A particle in a polyiamond of 26 triangles

▲A ·· ▲B ·· ·· ·· ·· ··
▼C ▲D ▼E ▲F ▼G ▲H ▼I ▲J
▲K ▼L ▲M ▼N ▲O ▼P ▲Q ▼R
▼S ▲T ▼U ▲V ▼W ▲X ▼Y ··
·· ·· ·· ▼Z ·· ·· ·· ··

These equilateral triangles of side 1 are joined along their common edges. Bound the lowest eigenvalue λ₁ of the continuum −∇² with hard walls. Where is the particle?

Bounds are rounded outwards (lower ones down, upper ones up), and the tabulated levels μ are rounded down. Gaps come from the printed bounds.

The area is 13√3/2, so Faber–Krahn gives λ₁ ≥ 1.613. Along the three lattice directions, chord lengths ℓ are at most (4, 4, 4) in O, V and W; (4, 4, 3) in D, E, F, H, L, M, N, P, U and X; (4, 3, 3) in G, Q and Y. Each chord costs at least π²/ℓ², |∇ψ|² is 2/3 of the three squared derivatives' sum, and no triangle, listed or not, has a smaller Σ1/ℓ² than the first, so λ₁ ≥ (2π²/3)(1/16 + 1/16 + 1/16) ≥ 1.233.

Crouzeix–Raviart functions are linear on each triangle and match only at edge midpoints. Their lowest level μ obeys μu = 16u − 4s, where s sums u over the other edges of an edge's two triangles. By Collatz–Wielandt, the largest s/u for any positive u on the 31 inner edges bounds μ from below:

edge | u | s | s/u ≤
AC | 10 | 34 | 3.400
BE | 33 | 53 + 63 = 116 | 3.516
CD | 34 | 10 + 53 + 58 = 121 | 3.559
DE | 53 | 33 + 34 + 58 + 63 = 188 | 3.548
DL | 58 | 34 + 53 + 43 + 77 = 207 | 3.569
EF | 63 | 33 + 53 + 53 + 86 = 225 | 3.572
FG | 53 | 63 + 86 + 40 = 189 | 3.567
FN | 86 | 63 + 53 + 95 + 96 = 307 | 3.570
GH | 40 | 53 + 31 + 58 = 142 | 3.550
HI | 31 | 40 + 58 + 12 = 110 | 3.549
HP | 58 | 40 + 31 + 81 + 55 = 207 | 3.569
IJ | 12 | 31 + 11 = 42 | 3.500
JR | 11 | 12 + 27 = 39 | 3.546
KL | 43 | 58 + 18 + 77 = 153 | 3.559
KS | 18 | 43 + 18 = 61 | 3.389
LM | 77 | 58 + 43 + 95 + 79 = 275 | 3.572
MN | 95 | 86 + 77 + 79 + 96 = 338 | 3.558
MU | 79 | 77 + 95 + 45 + 63 = 280 | 3.545
NO | 96 | 86 + 95 + 81 + 80 = 342 | 3.563
OP | 81 | 58 + 96 + 80 + 55 = 289 | 3.568
OW | 80 | 96 + 81 + 63 + 46 = 286 | 3.575
PQ | 55 | 58 + 81 + 27 + 29 = 195 | 3.546
QR | 27 | 11 + 55 + 29 = 95 | 3.519
QY | 29 | 55 + 27 + 21 = 103 | 3.552
ST | 18 | 18 + 45 = 63 | 3.500
TU | 45 | 79 + 18 + 63 = 160 | 3.556
UV | 63 | 79 + 45 + 63 + 36 = 223 | 3.540
VW | 63 | 80 + 63 + 36 + 46 = 225 | 3.572
VZ | 36 | 63 + 63 = 126 | 3.500
WX | 46 | 80 + 63 + 21 = 164 | 3.566
XY | 21 | 29 + 46 = 75 | 3.572

So μ ≥ 16 − 4×143/40 = 17/10, from OW. Liu's bound 1/λ₁ ≤ 1/μ + (0.1893h)² allows for what such functions miss on triangles of side h. With h = 1 it gives λ₁ ≥ 1.602. From above, take a continuous piecewise linear ψ with these values on the lattice with h = 1/2, where dots lie on the wall:

     ·       ·
   ·   ·   ·   ·
 ·   1   ·   3   ·   ·   ·   ·   ·
   ·   3   8  10  10   9   7   4   ·
     ·   9  15  17  17  14   9   4   ·
   ·   7  14  19  20  18  13   6   ·
 ·   4  10  15  18  17  13   7   ·
   ·   4   8  11  11   9   6   ·
     ·   ·   ·   4   ·   ·   ·
               ·   ·
                 ·

With Σψ² = 4768 and Σψψ′ = 12501 over neighbouring pairs, λ₁ ≤ 32(14304 − 12501)/(14304 + 12501) ≤ 2.153. On finer meshes, the same two methods give:

h | edges | μ | lower | upper | gap/upper | time
1/2 | 140 | 1.930 | 1.897 | 2.146 | 12% | 7 ms
1/4 | 592 | 1.986 | 1.977 | 2.057 | 3.9% | 10 ms
1/8 | 2432 | 2.0057 | 2.003 | 2.030 | 1.3% | 30 ms
1/16 | 9856 | 2.0123 | 2.0117 | 2.0205 | 0.44% | 0.4 s (also bounding λ₂ to λ₅)

Given λ₂ ≥ 4.07 from the last mesh, Lehmann–Goerisch with 2369 quartic functions narrows this to 2.016043 ≤ λ₁ ≤ 2.016073.

From the largest down, the probabilities in the best trial state, and in brackets those of the Crouzeix–Raviart eigenvector at h = 1 (both uncertified), are N 14.8% (13.9%), O 13.7% (12.1%), M 11.2% (11.3%), P 8.9% (7.0%), F 7.4% (7.7%), W 6.9% (6.8%), U 5.8% (6.4%), L 4.9% (5.9%), H 4.3% (3.2%), V 3.8% (4.9%), Q 3.3% (2.5%), E 2.8% (4.2%) and the other 14 together 12.2% (14.1%).